The first electron miniband of a nonpolar GaN/AlGaN superlattice with five layers in 10.8 nm

At zero in-plane momentum, an electron's envelope u(z) has H = −(d/dz) p (d/dz) + V, with p = (38.1/m) meV nm² for a relative mass m. These model layers repeat without end:

layer | material | d (nm) | V (meV) | m
1 | Al0.25Ga0.75N | 1.5 | 400 | 0.23
2 | GaN | 3.5 | 0 | 0.2
3 | Al0.1Ga0.9N | 1.5 | 160 | 0.21
4 | Al0.25Ga0.75N | 0.8 | 400 | 0.23
5 | GaN | 3.5 | 0 | 0.2

Enclose miniband 1 for all Bloch vectors, in meV.

All bounds are rounded outwards (lower ones down, upper ones up). Widths, gaps and percentages come from the printed bounds.

A free (Neumann) cut lets u jump, so it can only lower the levels. A hard (Dirichlet) one forces u = 0, and can only raise them. Neither leaves any dependence on the Bloch vector. Cutting all five interfaces leaves boxes with levels V + p(jπ/d)², from j = 0 if free and j = 1 if hard. Here p ≈ 165.65, 190.5, 181.43, 165.65, 190.5 and pπ²/d² ≈ 726.6, 153.5, 795.8, 2555, 153.5. Rounded outwards, the free levels start 0, 0 and the hard ones 154, 154.

Cutting through the middles of layers 1 and 4 leaves two wells.

between layers | lowest free levels ≥ | lowest hard levels ≤
1 and 4 | 59.4 | 69.3, 260.1
4 and 1 | 57.8, 235.1 | 92.1

Sorted, these put miniband 1 in [57.8, 69.3] and miniband 2 above 59.4, which doesn't separate them.

Each level is certified by a count. A layer's solution with end values u and w gives ⟨H − E⟩ = a(u² + w²) − 2buw, where q = √(|E − V|/p), a = pq cot qd and b = pq/sin qd (hyperbolic if E < V). Adding these forms gives an exact Schur complement, a cyclic matrix in which neighbouring interfaces couple by −b (the last by +b if u is antiperiodic). So the levels below E number Σ ⌊qd/π⌋, over layers with E > V, plus that matrix's negative pivots (Wittrick–Williams).

By Floquet theory the bottom of miniband 1 is the first periodic level. At E = 59.9, with p and q unrounded in the later columns:

layer | E − V | q | qd | a | b
1 | −340.1 | 1.4329 | 2.149 | 243.90 | 56.10
2 | 59.9 | 0.5607 | 1.963 | −44.14 | 115.58
3 | −100.1 | 0.7428 | 1.114 | 167.30 | 99.13
4 | −340.1 | 1.4329 | 1.146 | 290.69 | 167.82
5 | 59.9 | 0.5607 | 1.963 | −44.14 | 115.58

From the interface before layer 1, the diagonal is 199.76, 199.76, 123.16, 457.99, 246.55 and the corner entry −115.58. These rounded entries have pivots 200, 184, 50.6, 264, 1.9, of the same signs as the exact ones, so the count is 0 + 0 = 0 and the bottom is above 59.9.

The top of miniband 1 is the first antiperiodic level. At E = 64:

layer | E − V | q | qd | a | b
1 | −336 | 1.4242 | 2.136 | 242.60 | 56.51
2 | 64 | 0.5796 | 2.029 | −54.41 | 123.10
3 | −96 | 0.7274 | 1.091 | 165.53 | 99.91
4 | −336 | 1.4242 | 1.139 | 289.76 | 168.23
5 | 64 | 0.5796 | 2.029 | −54.41 | 123.10

From the interface before layer 1, the diagonal is 188.19, 188.19, 111.12, 455.29, 235.35 and the corner entry 123.10. These rounded entries have pivots 188, 171, 22.6, 13.9, −69.8, of the same signs as the exact ones, so the count is 0 + 1 = 1 and the top is below 64.

Bisecting on the same count gives the levels for each choice of cut:

cut at | bottom ≥ | top ≤ | excess over the last row's width | time
every interface | 0 | 154 | 3769% | –
every barrier | 57.8 | 69.3 | 189% | 0.2 s
middle of layer 1 only | 59.25 | 66.19 | 74% | 61 ms on average
middle of layer 2 only | 54.7 | 73.1 | 362% | –
middle of layer 3 only | 50.8 | 71.1 | 410% | –
middle of layer 4 only | 58.56 | 64.55 | 51% | –
middle of layer 5 only | 59.94 | 63.93 | 0.25% | –
no cut | 59.95 | 63.93 | – | 58 ms

The free cut in layer 4 loses about 1.4 at the bottom. Adding γu² just after it and subtracting γu² just before it changes nothing in the uncut crystal, but makes the bound 59.65 at γ = 26, 59.95 at γ = 53 and 58.76 at γ = 110 meV nm. These γ are chosen from the uncut crystal's edge state, as about half, once and twice its p(du/dz)/u ≈ 52.7 there.

With no cut, the bottom is also at most 59.96 and the top at least 63.92, so the width lies in [3.96, 3.98]. Miniband 2 starts in [73.04, 73.05], so the gap above lies in [9.11, 9.13].